Local-energy lower bounds in the Pᵉ sector of charges −2, −1, +3 with masses 1, 1, ∞

Particles 1, 2 and 3 have charges −2, −1, +3 and masses 1, 1, ∞, and move in continuous space. With ħ = 1,
H = p₁²/2 + p₂²/2 − 6/r₁ − 3/r₂ + 2/r₁₂,
where r₁ and r₂ are measured from particle 3.
The Pᵉ sector has L = 1 and even parity. It has no s orbitals, so its continuum starts at E∞ = −4.5, the 2p energy of the pair (1, 3). Bound the bottom E₁ of its spectrum from below without knowing any higher level, with gaps relative to the binding energy B = E∞ − E₁.

Bounds and the final range are rounded outwards (lower ends down, upper ends up). Gaps come from the printed numbers.

Barta's inequality. Every function of the sector with L_z = 1 is A times a function of r₁, r₂, r₁₂, with wⱼ = xⱼ + iyⱼ and A = w₁z₂ − z₁w₂. Take φ = N exp(−S) with N = A, which needn't be normalizable. Writing ψ = φf gives ⟨H⟩ = ∫ |φ|² Σᵢ|∇ᵢf|²/(2mᵢ) + ⟨Hφ/φ⟩, so E₁ is at least the infimum of the local energy Hφ/φ = V + Σᵢ(ΔᵢS − |∇ᵢS|² + 2∇ᵢS·∇ᵢN/N)/(2mᵢ), as the kinetic energy annihilates N. The poles of the potential V cancel if S's slope in each distance is exactly that pair's reduced mass times its attraction, divided by 1 plus the order of N's zero where that pair meets, here 1 × 6/2, 1 × 3/2 and −0.5 × 2/2. That gives S₀ = 3r₁ + 1.5r₂ − 0.5r₁₂ and, with θᵢ the angle at particle i,
Hφ/φ = −5.875 + 1.5 cos θ₁ + 0.75 cos θ₂.
This is least on a straight line, since a stationary triangle would need all three cosines' coefficients to share a strict sign. With particle 1, 2 or 3 in the middle it is −6.625, −5.125 or −3.625, so E₁ ≥ −6.625. Dropping the repulsion gives −5.625, which is better. From above, 140 Hylleraas terms give E₁ ≤ −4.64681, which sets the scale B ≈ 0.1468.

Cubic corrections. Take S = S₀ + P/(ℓ² + r₁² + r₂²) with ℓ = 0.7, where the cubic P leaves those slopes unchanged wherever two particles meet. Hφ/φ is concave in P, so the best P solves a convex problem. Its terms were dropped one at a time, always the one least missed on a sample of triangles. The table admits them in the reverse order, and gives the best bound so far:
term added | E₁ ≥ | gap/B
r₂(r₁² − r₁₂²) | −6.625 | 13
r₂² | −6.08 | 9.8
r₁³ | −5.89 | 8.5
r₁² | −5.413 | 5.2
r₂³ | −5.384 | 5.0
r₁₂³ | −5.21 | 3.8
[r₁r₂(r₁ + r₂ − r₁₂) + r₁₂(r₁² + r₂²)/2] | −5.024 | 2.6
r₁(r₂² − r₁₂²) | −4.901 | 1.7
r₁₂² | −4.875 | 1.6
r₁₂(r₁² − r₂²) | −4.873 | 1.5
With all the terms, ℓ = 1 gives −4.853, ℓ = 3 gives −4.936 and ℓ = 8 gives −5.299.

Certificates. Clearing denominators turns Hφ/φ − E into a polynomial of degree 11, and its Bernstein coefficients are checked to be nonnegative on boxes of size and shape that cover all triangles, however large. With P's coefficients rounded, which can cost a little,
P = 0.1r₂² − 0.32r₂(r₁² − r₁₂²) proves E₁ ≥ −6.09;
P = 2.35r₁² + 2.29r₂² − 0.677r₁³ − 0.483r₂³ − 0.118r₁₂³ − 0.401r₂(r₁² − r₁₂²) proves E₁ ≥ −5.214;
P = 1.24r₁² + 0.89r₂² − 0.665r₁³ − 0.503r₂³ − 0.154r₁₂³ − 0.15r₁(r₂² − r₁₂²) − 0.417r₂(r₁² − r₁₂²) + 0.252[r₁r₂(r₁ + r₂ − r₁₂) + r₁₂(r₁² + r₂²)/2] proves E₁ ≥ −4.902. On a few triangles, the local energy of S₀ compares as follows with that for the last P, whose three parts use the unrounded slopes:
r₁, r₂, r₁₂ | Hφ/φ for S₀ | S's three slopes | V | terms linear in S | quadratic term | Hφ/φ
0.2, 0.4, 0.2 | −6.63 | 3.45, 1.96, −0.405 | −27.50 | 36.87 | −8.63 | 0.74
0.2, 0.4, 0.4 | −4.84 | 3.44, 2.02, −0.372 | −32.50 | 41.33 | −7.13 | 1.70
0.2, 0.4, 0.6 | −3.63 | 3.46, 2.13, −0.391 | −34.17 | 43.15 | −6.21 | 2.77
0.2, 1, 0.8 | −6.63 | 3.13, 1.37, −0.173 | −30.500 | 33.184 | −6.169 | −3.485
0.2, 1, 1.2 | −3.63 | 3.12, 1.46, −0.181 | −31.33 | 33.27 | −5.15 | −3.21
0.4, 0.2, 0.2 | −5.13 | 3.65, 1.76, −0.436 | −20.00 | 27.14 | −7.58 | −0.44
0.6, 0.8, 1 | −4.38 | 3.04, 1.51, −0.238 | −11.75 | 12.24 | −5.11 | −4.62
1, 0.4, 0.8 | −4.72 | 2.77, 1.59, −0.345 | −11.00 | 11.18 | −4.51 | −4.33

What holds the cubic bound down at ℓ = 0.7. The dual optimum (uncertified) is a distribution over the triangles where Hφ/φ is least. Each row merges nearby triangles and shows the heaviest:
weight | r₁, r₂, r₁₂
44% | 0.71, 1.32, 1.60
43% | infinitely large, as ≈ 0 : 1.00 : 1.00 (flat)
6% | infinitely large, as 1.00 : 1.00 : ≈ 0 (flat)
3% | 0.747, 0.838, 0.091 (flat)
2% | ≈ 0, 2.73, 2.73 (flat)
2% | 1.16, ≈ 0, 1.16 (flat)
< 1% | all others

Higher degrees. Take S = S₀ + P/(ℓ² + r₁² + r₂²)ⁿ, with P of degree 2n + 1 and ℓ from a coarse scan:
n | coefficients | ℓ | E₁ ≥ | gap/B | seconds
1 | 10 | 1 | −4.853 | 1.4 | 0.9
2 | 40 | 2 | −4.6642 | 0.12 | 6
3 | 98 | 2 | −4.64895 | 0.015 | 50
So −4.64895 ≤ E₁ ≤ −4.64681. The binding energy lies between 0.14681 and 0.14895.